Which solvable potential comes closest to a sum of inverse powers in two dimensions?

In the continuum in two dimensions, H = −∇² + V(r) (ħ = 1, mass ½), with V(r) = −4/√r + 0.5/r. With n radial nodes, bound the levels (n = 0, m = 0), (n = 1, m = 0), (n = 0, |m| = 2) and (n = 1, |m| = 1) by pointwise comparison with solvable potentials. Errors, in brackets, are relative to the binding energy.

Bounds are rounded outwards (lower ones down, upper ones up); bounds on U − W may have an extra margin. Errors and the gap come from the printed numbers.

Let U be V plus the centrifugal term. If U − W ≥ c everywhere, min–max puts each level above c plus W's level, and U − W ≤ c puts it below. Each c is proved in interval arithmetic, for rounded parameters. Only some of the forms tried are listed. On each side the last is the best, leaving aside any that barely improves on a simpler one. Errors are measured from the middle of the node count's interval.

For n = 0, m = 0, U = −4/√r + 0.5/r − 0.25/r², and a validated node count gives −3.108 < E < −3.107.
- The Coulomb form, W = s(s − 1)/r² − b/r, has the level −b²/(2n + 2s)². With s = 0.5 and b = 0.952: W = −0.25/r² − 0.952/r and U − W ≥ −2.755, tightest at r ≈ 0.53. Adding −(0.952/1)² ≈ −0.906 gives E ≥ −3.67 (18%).
- The Pöschl–Teller form, W = α²s(s − 1)/sinh²(αr) − α²b(b + 1) sech²(αr), has the level −α²(b − s − 2n)² if b > s + 2n. With α = 1.9, s = 0.5 and b = 0.795: W = −0.9025/sinh²(1.9r) − 5.15156025 sech²(1.9r) and U − W ≥ −3.226, tightest at r ≈ 0.065 and 0.98. Adding −(1.9·0.295)² ≈ −0.3142 gives E ≥ −3.55 (14%).
- From below, the search found no gain from moving s away from 0.5 in the Coulomb form.
- The pseudoharmonic form, W = s(s − 1)/r² + b²r², has the level b(4n + 2s + 1). With s = 0.54 and b = 0.68: W = −0.2484/r² + 0.4624r² and U − W ≤ −3.9, tightest at r ≈ 1.2. Adding 0.68·2.08 ≈ 1.414 gives E ≤ −2.48 (20%).
- Pöschl–Teller, with α = 0.46, s = 0.54 and b = 4.04: W = −0.05256144/sinh²(0.46r) − 4.30851456 sech²(0.46r) and U − W ≤ 0.007, tightest at r ≈ 1.0 and ∞. Adding −(0.46·3.5)² ≈ −2.592 gives E ≤ −2.58 (17%).
- The trigonometric Rosen–Morse form, W = s(s − 1)α²/sin²(αr) − bα cot(αr), has the level −b²/(2n + 2s)² + α²(n + s)² inside a wall at π/α. With α = 0.49, s = 1 and b = 1.85: W = −0.9065 cot(0.49r) and U − W ≤ −2.029, tightest at r ≈ 0.54. Adding 0.49² − (1.85/2)² ≈ −0.616 gives E ≤ −2.64 (15%).
The gap is 29%. This is how far the two best curves lie from U:
r | 0.14 | 0.41 | 0.92 | 1.7 | 2.7
probability inside r | 2% | 15% | 50% | 85% | 98%
Pöschl–Teller, below | 0.614 | 0.892 | 0.009 | 0.404 | 0.943
trigonometric Rosen–Morse, above | 4.652 | 0.034 | 0.020 | 0.007 | 0.025

For n = 1, m = 0, U = −4/√r + 0.5/r − 0.25/r², and a validated node count gives −1.678 < E < −1.677.
- Coulomb, with s = 0.5 and b = 2.29: W = −0.25/r² − 2.29/r and U − W ≥ −1.434, tightest at r ≈ 1.9. Adding −(2.29/3)² ≈ −0.583 gives E ≥ −2.02 (20%).
- Pöschl–Teller, with α = 0.76, s = 0.5 and b = 2.8: W = −0.1444/sinh²(0.76r) − 6.145664 sech²(0.76r) and U − W ≥ −1.917, tightest at r ≈ 0.063 and 3.1. Adding −(0.76·0.3)² ≈ −0.052 gives E ≥ −1.97 (17%).
- Pseudoharmonic, with s = 0.54 and b = 0.133: W = −0.2484/r² + 0.017689r² and U − W ≤ −2.129, tightest at r ≈ 4.8. Adding 0.133·6.08 ≈ 0.809 gives E ≤ −1.32 (21%).
- Pöschl–Teller, with α = 0.12, s = 0.54 and b = 12.3: W = −0.00357696/sinh²(0.12r) − 2.355696 sech²(0.12r) and U − W ≤ 0.012, tightest at r ≈ 4.2 and ∞. Adding −(0.12·9.76)² ≈ −1.3717 gives E ≤ −1.35 (20%).
- Trigonometric Rosen–Morse, with α = 0.29, s = 1 and b = 2.01: W = −0.5829 cot(0.29r) and U − W ≤ −1.627, tightest at r ≈ 0.40 and 4.8. Adding 0.58² − (2.01/4)² ≈ 0.084 gives E ≤ −1.54 (8.2%).

For n = 0, |m| = 2, U = −4/√r + 0.5/r + 3.75/r², and a validated node count gives −1.44224 < E < −1.44223.
- Coulomb, with s = 2.5 and b = 3.36: W = 3.75/r² − 3.36/r and U − W ≥ −1.0363, tightest at r ≈ 3.7. Adding −(3.36/5)² ≈ −0.4516 gives E ≥ −1.488 (3.2%).
- Pöschl–Teller, with α = 0.23, s = 1.98 and b = 3.98: W = 0.10264716/sinh²(0.23r) − 1.04849916 sech²(0.23r) and U − W ≥ −1.2435, tightest at r ≈ 2.3 and 5.3. Adding −(0.23·2)² ≈ −0.2116 gives E ≥ −1.456 (0.95%).
- Kratzer, with s = 4.78 and b = 11.1: W = 18.0684/r² − 11.1/r and U − W ≤ 0.01, tightest at r ≈ 3.7. Adding −(11.1/9.56)² ≈ −1.348 gives E ≤ −1.33 (7.8%).
- Pöschl–Teller, with α = 0.12, s = 2.51 and b = 12.2: W = 0.05457744/sinh²(0.12r) − 2.318976 sech²(0.12r) and U − W ≤ 0.0003, tightest at r ≈ 4.2. Adding −(0.12·9.69)² ≈ −1.3521 gives E ≤ −1.351 (6.3%).
- Trigonometric Rosen–Morse, with α = 0.14, s = 2.89 and b = 3.88: W = 0.10705716/sin²(0.14r) − 0.5432 cot(0.14r) and U − W ≤ −1.15143, tightest at r ≈ 5.6. Adding 0.4046² − (3.88/5.78)² ≈ −0.28692 gives E ≤ −1.4383 (0.27%).

For n = 1, |m| = 1, U = −4/√r + 0.5/r + 0.75/r², and a validated node count gives −1.3459 < E < −1.3458.
- Coulomb, with s = 1.5 and b = 3.36: W = 0.75/r² − 3.36/r and U − W ≥ −1.037, tightest at r ≈ 3.7. Adding −(3.36/5)² ≈ −0.452 gives E ≥ −1.49 (11%).
- Pöschl–Teller, with α = 0.27, s = 1.09 and b = 4.32: W = 0.00715149/sinh²(0.27r) − 1.67541696 sech²(0.27r) and U − W ≥ −1.2875, tightest at r ≈ 1.0 and 6.2. Adding −(0.27·1.23)² ≈ −0.1103 gives E ≥ −1.398 (3.9%).
- Pseudoharmonic, with s = 1.51 and b = 0.0877: W = 0.7701/r² + 0.00769129r² and U − W ≤ −1.816, tightest at r ≈ 6.7. Adding 0.0877·8.02 ≈ 0.703 gives E ≤ −1.11 (18%).
- Pöschl–Teller, with α = 0.082, s = 1.51 and b = 16.6: W = 0.0051781524/sinh²(0.082r) − 1.96448384 sech²(0.082r) and U − W ≤ 0.009, tightest at r ≈ 6.2. Adding −(0.082·13.09)² ≈ −1.152 gives E ≤ −1.14 (15%).
- Trigonometric Rosen–Morse, with α = 0.16, s = 1.91 and b = 3.29: W = 0.04449536/sin²(0.16r) − 0.5264 cot(0.16r) and U − W ≤ −1.2249, tightest at r ≈ 6.7. Adding 0.4656² − (3.29/5.82)² ≈ −0.1028 gives E ≤ −1.327 (1.4%).

By these comparisons, the step from (n = 1, m = 0) up to (n = 0, |m| = 2) is between 0.08 and 0.54, which proves their order.